Moment hierarchy for a compass–Γ-type model on a four-coordinated tetragonal net, K = (1, 1), Γ = −0.3

Spins 1/2 with Pauli matrices σ = (X, Y, Z) sit on an infinite four-coordinated tetragonal net. Its 3D cell has eight sites (A1 to A8), and A4(−1,0,−1) is A4 shifted by (−1,0,−1) cells. Each cell's 16 bonds form two symmetry classes:
class 1, K₁ = 1: x-bonds A1–A4(−1,0,−1), A1–A8, A4–A5, A5–A8(1,0,−1); y-bonds A2–A3, A2–A7(0,1,−1), A3–A6(0,1,1), A6–A7 (making chains)
class 2, K₂ = 1: z-bonds A1–A2, A1–A2(0,−1,0), A3–A4, A3–A4(−1,0,0), A5–A6, A5–A6(0,1,0), A7–A8, A7–A8(1,0,0) (making chains)
H = Σ K σᵞᵢσᵞⱼ + Γ Σ (σᵅᵢσᵝⱼ + σᵝᵢσᵅⱼ) counts each bond once, with Γ = −0.3. Here γ is the bond's own axis, and α and β are the other two. Bound the ground-state energy per site, e.

Bounds and proved ranges are rounded outwards (lower ends down, upper ends up). Gaps and percentages come from the printed numbers.

Let k₁, k₂ be the means of ⟨σᵞσᵞ⟩ over each class and g₁, g₂ those of ⟨σᵅσᵝ + σᵝσᵅ⟩ over each class. Then e = k₁ + k₂ − 0.3 g₁ − 0.3 g₂. A symmetry that permutes the bonds' axes permutes X, Y and Z with them, by a rotation that includes time reversal if the permutation is odd. One bond is diagonal in Bell states, with levels −1, −1, 1.6, 0.4. Term by term, e ≥ −2 × 1 = −2.0000.

Any state bounds e from above. These repeat a unit along the given cell vectors, perhaps with commuting or disjoint gates on top, so that interval arithmetic can evaluate them on the infinite lattice.
optimized unit | repeated by | e ≤
eight unentangled spins | (1,0,0) (0,1,0) (0,0,1) | −1.3 + 10⁻⁶
eight spins with 16 commuting gates exp(−iθSᶻSᶻ), one a bond, in local axes | (1,0,0) (0,1,0) (0,0,1) | −1.3525
one 16-site cluster | (1,0,1) (1,0,−1) (0,1,1) | −1.3310
one 16-site cluster joined by four 4-site gates | (1,1,0) (1,−1,0) (0,0,1) | −1.3453

The matrix ⟨P†Q⟩ over any list of operators is positive semidefinite in every state. A ground state averaged over symmetries keeps its energy, so entries can be equated under translations and 16 point operations, and many vanish or coincide by spin symmetries and time reversal. Optimizing over the remaining entries, or moments, is a semidefinite program, whose dual certificate is verified in interval arithmetic. The list is centred on A1, with 1 included, and reach is the sum of an operator's sites' distances from the centre, in bonds. For example, with A1, A8, A2, A4(−1,0,−1) as sites 0 to 3, the matrix's real part includes
P \ Q | X₀ | X₁ | X₃ | iZ₀Z₁ | iZ₀Z₃
X₀ | 1 | k₁ | k₁ | (1/2)g₁ | (1/2)g₁
X₁ | k₁ | 1 | ⟨X₁X₃⟩ | (1/2)g₁ | 0
X₃ | k₁ | ⟨X₁X₃⟩ | 1 | 0 | (1/2)g₁
iZ₀Z₁ | (1/2)g₁ | (1/2)g₁ | 0 | 1 | ⟨Z₁Z₃⟩
iZ₀Z₃ | (1/2)g₁ | 0 | (1/2)g₁ | ⟨Z₁Z₃⟩ | 1

rung | operators added (how many) | moments | e ≥ | relative gap to −1.3525 | uncertified k₁, k₂, g₁, g₂ | seconds
1 | X, Y, Z to reach 1 (15); H's own bond strings to reach 1 (12) | 17 | −1.5025 | 11% | −0.76, −0.60, 0.13, 0.35 | <0.1
2 | X, Y, Z to reach 2 (51) | 125 | −1.5025 | 11% | −0.76, −0.60, 0.13, 0.35 | <0.1
3 | other Pauli strings on bonds to reach 1 (24) | 125 | −1.4136 | 4.5% | −0.81, −0.40, 0.11, 0.58 | <0.1
4 | products of spins two steps apart to reach 2 (162) | 770 | −1.3937 | 3.0% | −0.84, −0.35, 0.07, 0.62 | 0.3
5 | three-spin products to reach 2 (162) | 770 | −1.3838 | 2.3% | −0.84, −0.34, 0.06, 0.63 | 0.3
6 | H's own bond strings to reach 3 (48); other Pauli strings on bonds to reach 3 (96); three-spin products to reach 3 (486) | 2876 | −1.3691 | 1.2% | −0.89, −0.25, 0.04, 0.72 | 8
Three-spin products live on connected triples.

Starting from rung 5's −1.3838, each group of operators is either dropped or extended by one shell, and the extensions' gains were used to choose rung 6:
operators | e ≥ if dropped | next reach (how many) | moments | e ≥ if extended
X, Y, Z | −1.3838 | not run | – | –
H's own bond strings | −1.3838 | 3 (48) | 1670 | −1.3809
other Pauli strings on bonds | −1.3838 | 3 (96) | 1976 | −1.3739
products of spins two steps apart | −1.4076 | not run | – | –
three-spin products | −1.3937 | 3 (486) | 2876 | −1.3692
Dropping products of spins two steps apart costs most, 0.0238 or 76% of that rung's gap. Of the extensions that were run, that of three-spin products gains most, 0.0146 or 47% of that rung's gap. Adding other Pauli strings on bonds gained 0.0889 at first, but none of that is lost by dropping them now.

Rung 6 raises the −2.0000 found by hand to −1.3691, with a separate certificate that isn't printed. So −1.3691 ≤ e ≤ −1.3525, which is 0.0525 to 0.0691 below the unentangled state's −1.3. Diagonalizing 16 sites with periods (1,1,0) (1,−1,0) (0,0,1) gives an uncertified −1.3657. Minimizing and maximizing a mean under rung 5 and e ≤ −1.3525 bounds it too.
symmetry-averaged mean | rung 6, uncertified | best trial state | proved range
k₁ | −0.885 | −0.956 | −0.980 to −0.572
k₂ | −0.254 | −0.148 | −0.628 to −0.104
g₁ | 0.042 | 0.000 | not run
g₂ | 0.724 | 0.829 | 0.271 to 0.892

At other values of Γ, rung 5 and a state with commuting gates, its repeating unit and angles chosen afresh for each row, give these bounds, beside the rung's uncertified means:
Γ | e ≥ | e ≤ | relative gap | k₁ | k₂ | g₁ | g₂
−0.9 | −1.9016 | −1.9008 | 0.042% | −1.00 | −0.03 | 0.003 | 0.97
−0.7 | −1.7137 | −1.7083 | 0.32% | −0.97 | −0.10 | 0.02 | 0.89
−0.5 | −1.5387 | −1.5248 | 0.91% | −0.93 | −0.19 | 0.04 | 0.80
−0.1 | −1.2825 | −1.1941 | 7.4% | −0.68 | −0.58 | 0.03 | 0.25
0.1 | −1.2825 | −1.1941 | 7.4% | −0.68 | −0.58 | −0.03 | −0.25
0.5 | −1.5387 | −1.5248 | 0.91% | −0.93 | −0.19 | −0.04 | −0.80